Freezing one spin at a time: a lower bound for a 12-site piece of the triangular lattice in the Hubbard model

The sites, with one orbital each, lie on a triangular grid:

 1   2
   3       4   5
 6   7   8   9  10
  11      12

The 18 nearest-neighbour bonds are 1–2–3, 4–5, 6–7–8–9–10, 1–3, 3–6, 3–7, 4–8, 4–9, 5–9, 5–10, 6–11, 7–11, 8–12 and 9–12. The Hamiltonian is H = −t Σ hᵢⱼ + U Σ nᵢ↑nᵢ↓, where hᵢⱼ = Σσ (c†ᵢσ cⱼσ + h.c.) hops along a bond. Here t = 1 and U = 4, so energies are in units of t.

We bound E₀, the lowest energy of this finite lattice model with 10 electrons, from below using only 12×12 matrices.

Bounds are rounded outwards (lower ones down, upper ones up), unless marked “about”. Gaps and percentages come from the printed numbers.

The one-electron levels are −3.344, −2.818, −1.567, −1, −0.120, 0.472, 0.649, 1, 1.213, 1.607, 1.769 and 2.139, so 10 free electrons close a shell below a gap of 0.592. Minimizing the one-body part and the interaction separately gives about −17.70. From above, the best determinant found, with Sᶻ = 1, gives −10.218 and a Lanczos vector of spin 1 over 627,264 determinants gives E₀ ≤ −11.700, a correlation energy of 1.482.

Every multiplet has a state with five electrons of each spin. Write H = H↑ + H↓, where H↑ has the up spins' one-body terms and half of the interaction. The down electrons don't move in H↑ (a Falicov–Kimball model), so its minimum is found by freezing them on five sites, raising those by 2, and filling the lowest five levels. H↓ has the same minimum. There are 792 patterns, in 582 symmetry classes, and all were bounded in interval arithmetic in 0.02 s. These are the lowest eight and the highest two. A bond is cut if just one of its ends holds a frozen electron.

frozen on | equivalent patterns | bonds cut | moving electrons there | energy ≥
{1, 5, 6, 9, 11} | 2 | 11 | 0.82 | −6.3474
{1, 5, 6, 8, 11} | 2 | 12 | 0.78 | −6.3420
{1, 3, 6, 9, 11} | 2 | 10 | 0.86 | −6.3323
{1, 6, 8, 9, 11} | 2 | 12 | 0.84 | −6.3125
{1, 3, 5, 6, 11} | 2 | 8 | 0.84 | −6.3029
{1, 5, 7, 9, 11} | 2 | 12 | 0.86 | −6.2908
{1, 3, 7, 9, 11} | 2 | 11 | 0.90 | −6.2848
{3, 5, 6, 8, 11} | 1 | 12 | 0.84 | −6.2833
{3, 8, 9, 10, 12} | 1 | 9 | 1.07 | −5.3031
{5, 8, 9, 10, 12} | 1 | 4 | 0.98 | −5.1584

With {1, 5, 6, 9, 11} frozen, the filled levels are −2.749, −2.151, −0.916, −0.475 and −0.056, and the next is 1.009. Before rounding, the filled levels add up to the table's first energy, so E₀ ≥ 2×(−6.3474) = −12.6948. That closes 83% of the distance from −17.70 to the upper bound and leaves 67% of the correlation energy.

Nothing yet makes the frozen and the moving electrons share one density, as the two spins do at Sᶻ = 0 in any multiplet. Adding Σ wᵢ(nᵢ↑ − nᵢ↓) to H↑ and subtracting it from H↓ leaves H unchanged, and keeps the halves mirror images. A moving electron now pays wᵢ and a frozen one −wᵢ. The table gives mean densities per spin and site for the pattern above, each rounded on its own, and tuned values of w, with w₁ = 0.

equivalent sites | frozen | moving | trial state | w
1, 2 | 1/2 | 0.35 | 0.42 | 0
3 | 0 | 0.44 | 0.40 | 0.05
4 | 0 | 0.72 | 0.44 | 0.01
5 | 1 | 0.19 | 0.41 | 0.03
6 | 1 | 0.16 | 0.38 | −0.03
7 | 0 | 0.57 | 0.39 | 0
8 | 0 | 0.44 | 0.42 | 0.07
9 | 1 | 0.21 | 0.35 | 0.05
10 | 0 | 0.77 | 0.44 | 0.07
11 | 1 | 0.12 | 0.49 | −0.07
12 | 0 | 0.70 | 0.44 | 0.06

lowest patterns now | bonds cut | filled levels' sum ≥ | Σw over the pattern | energy ≥
{1, 4, 9, 10, 12} | 8 | −6.0085 | 0.19 | −6.1985
{1, 4, 7, 10, 12} | 13 | −6.0584 | 0.14 | −6.1984
{1, 4, 6, 10, 12} | 12 | −6.0878 | 0.11 | −6.1978
{1, 3, 5, 8, 11} | 13 | −6.1142 | 0.08 | −6.1942
{3, 5, 8, 9, 11} | 14 | −6.0641 | 0.13 | −6.1941
{3, 5, 6, 8, 11} | 12 | −6.1439 | 0.05 | −6.1939

So E₀ ≥ 2×(−6.1985) = −12.3970, and the gap shrinks by 30%, to 47% of the correlation energy. For other U and electron numbers N the same steps give:

U | N | a lowest pattern at w = 0 | bonds cut | E₀ ≥ | with tuned w | E₀ ≤ (determinant)
−4 | 10 | {1, 4, 7, 10, 12} | 13 | −30.199 | −29.676 | −27.551
0.5 | 10 | {1, 3, 6, 9, 11} | 10 | −16.880 | −16.664 | −16.599
2 | 10 | {1, 3, 6, 9, 11} | 10 | −14.759 | −14.311 | −13.338
8 | 10 | {1, 5, 6, 8, 11} | 12 | −10.533 | −10.223 | −7.187
16 | 10 | {1, 4, 6, 10, 12} | 12 | −8.910 | −8.511 | −5.303
4 | 4 | {1, 2} | 2 | −12.033 | −11.320 | −10.776
4 | 6 | {5, 10, 12} | 5 | −14.451 | −13.629 | −12.373
4 | 8 | {4, 10, 11, 12} | 9 | −14.594 | −13.983 | −12.241
4 | 12 | {1, 5, 6, 7, 8, 9} | 13 | −9.738 | −9.086 | −6.460
4 | 14 | {1, 2, 3, 4, 5, 8, 9} | 7 | −3.982 | −3.153 | −0.617
4 | 16 | {3, 4, 5, 6, 7, 8, 9, 10} | 6 | 3.785 | 4.844 | 6.426